Stark shift of (Z)-pent-3-en-1-yne at 50 kV/cm

Treat (Z)-pent-3-en-1-yne (SMILES C#C/C=C\C) as a rigid rotor with principal axes a, b and c, ignoring nuclear spin. Its calculated dipole (B3LYP/def2-SVPD) is 0.85 D along the a axis and 0.17 D along the b axis. With no angular momentum about the field, a state is a function of the field's direction n = (x, y, z) in the frame (a, b, c). In GHz, with its rounded rotational constants, a coupling of 0.5034 per D·kV/cm and L = −i n×∇ on the unit sphere,

H = 12.1 L_x² + 3.26 L_y² + 2.61 L_z² − 21.4x − 4.3y.

Bound its lowest eigenvalue E, and how well 50 kV/cm orients the dipole. All claims are about this model, not about experiment.

Bounds, including derived ones and any figure marked "at least", are rounded outwards (lower ones down, upper ones up), and the field term's minimum is rounded down. Gaps and percentages come from the printed bounds.

The field term alone gives E ≥ −21.8278. To use the kinetic energy, take Barta's bound E ≥ min Hψ/ψ with ψ = exp(k·n). The linear part of this local energy is (5.87k_x − 21.4)x + (14.71k_y − 4.3)y, when k_z = 0, and the rest is −12.1(n×k)_x² − 3.26(n×k)_y² − 2.61(n×k)_z². Cancelling the linear part, with k ≈ (3.65, 0.292, 0), proves E ≥ −44.4, worse than before. The better choice k = (1.55, 0.2, 0) has

Hψ/ψ ≈ −12.302x − 1.358y − 0.104x² + 1.618xy − 6.271y² − 8.316z².

Add 8.32(x² + y² + z² − 1), which is zero, and complete the squares:

8.216(x + 0.09848y − 0.7487)² + 1.97(y − 0.03719)² + 0.00385z² − 12.928.

Done in exact fractions, this gives E ≥ −12.93.

From above, k = (1.9, 0.2, 0) has |⟨n⟩| = coth 2|k| − 1/(2|k|) = 0.7392482, with |k| = 1.910497, and energy (0.7392482/1.910497)(2.935·1.9² + 7.355·0.2² − 21.4·1.9 − 4.3·0.2). Hence E ≤ −11.852.

For a convergent ladder, keep the spherical harmonics up to J, and within the rest replace the field term by its minimum, about −21.8278. That lowers H and leaves only shell J + 1 coupled; higher shells lie above 2.61(J + 2)(J + 3) − 21.8278. At J = 0 the coupled levels solve E = −21.4²/[3(−15.96 − E)] − 4.3²/[3(−7.12 − E)], the rest of shell 1 lies at −6.47, and the bound is the least of all these.

J | lower | Ritz (upper) | gap/|E| | time
0 | −23 | 0 | 193% | 5 ms
1 | −15.4 | −9.9 | 46% | 6 ms
2 | −12.07 | −11.72 | 2.9% | 5 ms
3 | −11.908 | −11.896 | 0.10% | 5 ms
4 | −11.90407 | −11.90390 | 0.0014% | 6 ms
5 | −11.904031 | −11.904029 | 1.7×10⁻⁵% | 8 ms
6 | −11.904031 | −11.904030 | 8.4×10⁻⁶% | 10 ms

So the exponentials miss E by 8.6% from below and 0.44% from above, and the ladder passes them at J = 2 and J = 3. Second-order perturbation theory, −(21.4²/5.87 + 4.3²/14.71)/3 = −26.4, is too low by at least 14. Harmonic libration about the field, with quanta 10.67 and 12.54, gives half their sum less 21.8278, or −10.22, too high by at least 1.6. Taken alone, the dipole along a gives [−11.724, −11.723] and the dipole along b gives [−0.41145, −0.41144]; their sum is too low by at least 0.23.

E is concave in the field, and its slope against the relative field is −√(21.4² + 4.3²)⟨cos⟩, for the angle between dipole and field. At 49.5 and 50.5 kV/cm it is at least −11.74412 and −12.06425, against at most −11.90403 midway. So (−11.74412 + 11.90403)/0.01 ≤ √(21.4² + 4.3²)⟨cos⟩ ≤ (−11.90403 + 12.06425)/0.01, and for (Z)-pent-3-en-1-yne ⟨cos⟩ lies in [0.7326, 0.7341]. The last Ritz state has ⟨n⟩ = (0.731, 0.084, 0), uncertified, for a dipole along (0.98, 0.197, 0). The next eigenvalue of this H, 5.87 above E without a field, lies in [5.926255, 5.926256] by the last row's matrices, which is 17.8302 to 17.8303 above it.

Gaps and ratios use the printed bounds unless stated. Intermediate decimals and uncertified values are each rounded from full precision. The comparisons with E use the table's best bounds, which are tighter than the worked exponentials'.